Is there a gap in a qutrit chain with the moves 100 ↔ 220 and 101 ↔ 110 ↔ 222?

Each site of an infinite chain has the states |0⟩, |1⟩, |2⟩, and H = Σhᵢ, where hᵢ acts on 3 consecutive sites as P₁ + 3P₂ + P₃, with orthogonal projectors on
P₁: 2|100⟩ − |220⟩
P₂: |101⟩ − 2|110⟩ + |222⟩
P₃: |020⟩
Bound Δ, the infimum of the positive spectrum over all finite defects and domain walls between zero-energy states.

All bounds are rounded outwards (lower ones down, upper ones up). The percentage width comes from the printed bounds, as does the percentage after “at least”, which is rounded down.

Up to period 3, the repeating patterns on which no term acts are 0, 1, 12, 012, 021, 112 and 122.

Upper bounds. H maps a finite defect in such patterns only to other shapes and positions of it, and any positive level among these is at least Δ. A search of hundreds of defects for low levels gave these examples:
- …000 1 000… and …000 22 000… form a closed class, which stays in place. On it 5H = [[4,−2], [−2,1]]. Here there is 1 zero mode, and the next level is 1.
- …000 10102 111…, …000 11002 111…, …000 22202 111…, …000 12202 111… and …000 21002 111… form a closed class, which stays in place. On it 10H = [[5,−10,5,0,0], [−10,28,−10,−4,0], [5,−10,7,0,−4], [0,−4,0,2,0], [0,0,−4,0,8]]. Here there are 2 zero modes, and the next level is (20 − 3√30)/10 ≤ 0.3569.
- …000 1210211 000… belongs to a closed class of 26 shapes, which stays in place. Here there are 4 zero modes, and the next level is at most 0.07730.
- …111 012012… reaches more than 1000 shapes. Keeping 3, 10, 40, 200, 1000 of them, always adding the narrowest neighbour (widths up to 2, 4, 9, 15, 21), and minimizing ⟨H²⟩/⟨H⟩, which ignores zero modes, gives Δ ≤ 1.83, 0.102, 0.0756, 0.0670, 0.0649.

On 4 sites, h₁+h₂ splits the strings on which it acts into connected classes:
0020 (and 5 more with this spectrum): 1
0100 0220 (and 3 more with this spectrum): [[4,−2], [−2,1]]/5, eigenvalues 0, 1
0101 0110 0222: [[1,−2,1], [−2,4,−2], [1,−2,1]]/2, eigenvalues 0 (×2), 3
1010 1100 1220 2100 2220: [[5,−10,0,0,5], [−10,28,−4,0,−10], [0,−4,2,0,0], [0,0,0,8,−4], [5,−10,0,−4,7]]/10, characteristic polynomial x²(x − 1)(10x² − 40x + 13), eigenvalues 0 (×2), (20 − 3√30)/10, 1, (20 + 3√30)/10
1011 1101 1110 1222 2221: [[1,−2,0,0,1], [−2,5,−2,1,−2], [0,−2,4,−2,0], [0,1,−2,1,0], [1,−2,0,0,1]]/2, eigenvalues 0 (×3), 2, 4
1012 1102 2101 2110 2222: [[1,−2,0,0,1], [−2,4,0,0,−2], [0,0,1,−2,1], [0,0,−2,4,−2], [1,−2,1,−2,2]]/2, eigenvalues 0 (×3), 5/2, 7/2

On 5 sites, h₁+h₂+h₃ has these lowest classes:
00020 (and 21 more with this spectrum): 1
00100 00220 (and 12 more with this spectrum): [[4,−2], [−2,1]]/5, eigenvalues 0, 1
01010 01100 01220 02100 02220 (and 1 more with this spectrum): [[5,−10,0,0,5], [−10,28,−4,0,−10], [0,−4,2,0,0], [0,0,0,8,−4], [5,−10,0,−4,7]]/10, characteristic polynomial x²(x − 1)(10x² − 40x + 13), eigenvalues 0 (×2), (20 − 3√30)/10, 1, (20 + 3√30)/10
10020 22020: [[9,−2], [−2,6]]/5, eigenvalues 1, 2
10100 10220 11000 12200 21000 22200: [[13,−4,−10,0,0,5], [−4,2,0,0,0,0], [−10,0,28,−4,0,−10], [0,0,−4,2,0,0], [0,0,0,0,8,−4], [5,0,−10,0,−4,7]]/10, characteristic polynomial x²(x − 1)²(10x² − 40x + 9), eigenvalues 0 (×2), (20 − √310)/10, 1 (×2), (20 + √310)/10
the 13 strings connected to 10101: eigenvalues 0 (×5), 0.261, 0.339, 1 (×2), 1.80, …
10120 11020 21010 21100 21220 22100 22220: [[5,−10,0,0,0,0,5], [−10,30,0,0,0,0,−10], [0,0,5,−10,0,0,5], [0,0,−10,28,−4,0,−10], [0,0,0,−4,2,0,0], [0,0,0,0,0,8,−4], [5,−10,5,−10,0,−4,12]]/10, characteristic polynomial x²(x − 1)(100x⁴ − 800x³ + 1795x² − 840x + 101), eigenvalues 0 (×2), 0.194, 0.384, 1, 3.28, …

Lower bounds. Let εₘ be the least nonzero level of m consecutive terms with open ends. Terms more than 2 apart commute, so their products are ≥ 0, and ‖h‖ ≤ 3. Squaring the block and adding its translates, as Knabe did, then gives Δ ≥ (mεₘ − 2² × 3)/(m − 2), which no length below makes positive. More flexibly, a semidefinite program makes Σᵢⱼhᵢhⱼ/(m − |i − j|) − γΣhᵢ/m + Y⊗1 − 1⊗Y ≥ 0 on the block, where Y acts on the excited states of m − 1 terms, within each class of strings that they connect. Over all translates Y cancels and only distant products are missing, so H² ≥ γH and Δ ≥ γ.
m | largest matrix | εₘ ≥ | in the class of | unknowns in Y | γ | seconds
3 | 13 | 0.1935 | 10120 | 23 | fails (≈ −0.24) | 0.04
4 | 29 | 0.1174 | 101120 | 144 | fails (≈ −0.063) | 0.1
5 | 96 | 0.0912 | 1011200 | 870 | 0.0616 | 2
6 | 484 | – | – | 6589 | 0.0633 | 47

What mattered at m = 5. Each version of that inequality is limited by a worst block state (uncertified), whose products at distance 0, 1, … add up to about the best γ, in units of its energy. With Y = 0 it has 1, 4, 33, 2, 60% of its energy on successive terms, whereas Y forces equal shares.
version | % of its energy in the leading parts of h | products by distance | γ
Y = 0 | P₃: 57, P₂: 40, P₁: 3 | 1.799, −0.465, −2.138, ≈0, ≈0 | none
no products beyond distance 2 | P₂: 54, P₁: 31, P₃: 15 | 2.074, −0.972, −1.161 | none
full | P₃: 40, P₂: 36, P₁: 24 | 1.7264, −0.6298, −1.0705, 0.0034, 0.0321 | 0.0616

So 0.0633 ≤ Δ ≤ 0.0649, a width of 2.5% of the upper bound. The level ε₅ exceeds Δ by at least 40%.